Spectral gap of a quantum graph with seven vertices and 15 wires

The wires are BE, CG, DE of length 1; AB, AC, AG, BD, BG, CD, CE, CF, EG, FG of length 2; AD, DF of length 3. The Hamiltonian is −d²/dx², with ψ continuous and outgoing slopes that add up to zero at each vertex, so λ₁ = 0. Bound the gap λ₂. How far does it fall when a wire is cut at its midpoint?

Bounds are rounded outwards (lower ones down, upper ones up). Percentages and ratios come from the printed bounds.

No single cut disconnects the graph, so rearrangement compares it with a ring of the same length 29: λ₂ ≥ 4π²/841 ≥ 0.0469.

From above, take ψ linear on each wire, with A = −6, B = −5, C = 2, D = −1, E = −2, F = 12, G = 1.

wire | ℓ | ∫ψ′² | ∫ψ | ∫ψ²
AB | 2 | 1/2 | −11 | 182/3
AC | 2 | 32 | −4 | 56/3
AD | 3 | 25/3 | −21/2 | 43
AG | 2 | 49/2 | −5 | 62/3
BD | 2 | 8 | −6 | 62/3
BE | 1 | 9 | −7/2 | 13
BG | 2 | 18 | −4 | 14
CD | 2 | 9/2 | 1 | 2
CE | 2 | 8 | 0 | 8/3
CF | 2 | 50 | 14 | 344/3
CG | 1 | 1 | 3/2 | 7/3
DE | 1 | 1 | −3/2 | 7/3
DF | 3 | 169/3 | 33/2 | 133
EG | 2 | 9/2 | −1 | 2
FG | 2 | 121/2 | 13 | 314/3
all | 29 | 1717/6 | −1/2 | 1663/3

With its mean removed, λ₂ ≤ (1717/6)/(1663/3 − (−1/2)²/29) = 99586/192905 ≤ 0.5163.

On all such functions, ∫ψ′² − 0.51∫ψ² has the diagonal (0.3033, 1.31, 1.47, 0.7967, 1.98, 0.1433, 1.47) and the off-diagonals −1.085 for ℓ = 1, −0.67 for ℓ = 2 and −0.5883 for ℓ = 3. Of its pivots 0.303, −0.170, 12.9, 4.58, 2.64, 0.037, 1.27, one is negative, so these functions' gap exceeds 0.51. The rest of a general ψ vanishes at the vertices, adds its energy without a cross term, and costs at least π²/9. By Cauchy–Schwarz, 1/λ₂ ≤ 1/0.51 + 9/π², so λ₂ ≥ 0.3481. Dividing the wires into equal elements, the same two arguments give:

length | nodes | lower | upper | width/upper | time
1 | 21 | 0.418 | 0.438 | 4.6% | 2 ms
1/2 | 50 | 0.4216 | 0.4263 | 1.1% | 3 ms
1/4 | 108 | 0.4222 | 0.4235 | 0.31% | 6 ms
1/8 | 224 | 0.42244 | 0.42274 | 0.071% | 30 ms

On a wire of length ℓ, a solution of energy k² is fixed by its end values, which allows an exact count. The number of levels below k² is Σ⌊kℓ/π⌋ plus the number of negative Gaussian pivots of the vertex matrix with diagonal Σ cot kℓ and off-diagonals −1/sin kℓ.

Here every kℓ is below π, so only the pivots count.

k | pivots, A to G | count
0.64999 | 0.434, −0.331, 18.5, 8.13, 3.99, 0.0084, 0.039 | 1
0.65 | 0.434, −0.331, 18.5, 8.13, 3.99, 0.0083, −0.0066 | 2

The count alone gives 0.422487 ≤ λ₂ ≤ 0.422500, and its lower bound is 9.0 times the first one.

A cut only removes a constraint, so it cannot raise λ₂. The same count is repeated for each wire.

cut | trial ψ at its vertices | new λ₂ ≥ | new λ₂ ≤ | change of midpoint
DF | −1, 12 | 0.25609 | 0.25610 | −39%
FG | 12, 1 | 0.26483 | 0.26484 | −37%
CF | 2, 12 | 0.27982 | 0.27983 | −34%
AC | −6, 2 | 0.31734 | 0.31735 | −25%
AG | −6, 1 | 0.32796 | 0.32797 | −22%
BG | −5, 1 | 0.36517 | 0.36518 | −14%
AD | −6, −1 | 0.32003 | 0.32004 | −24%
BD | −5, −1 | 0.38035 | 0.38036 | −10%
CE | 2, −2 | 0.39264 | 0.39265 | −7.1%
BE | −5, −2 | 0.38323 | 0.38324 | −9.3%
CD | 2, −1 | 0.39176 | 0.39177 | −7.3%
EG | −2, 1 | 0.40324 | 0.40325 | −4.6%
AB | −6, −5 | 0.36135 | 0.36136 | −14%
CG | 2, 1 | 0.41202 | 0.41203 | −2.5%
DE | −1, −2 | 0.38334 | 0.38335 | −9.3%

Among these, the largest fall is 39%, for DF.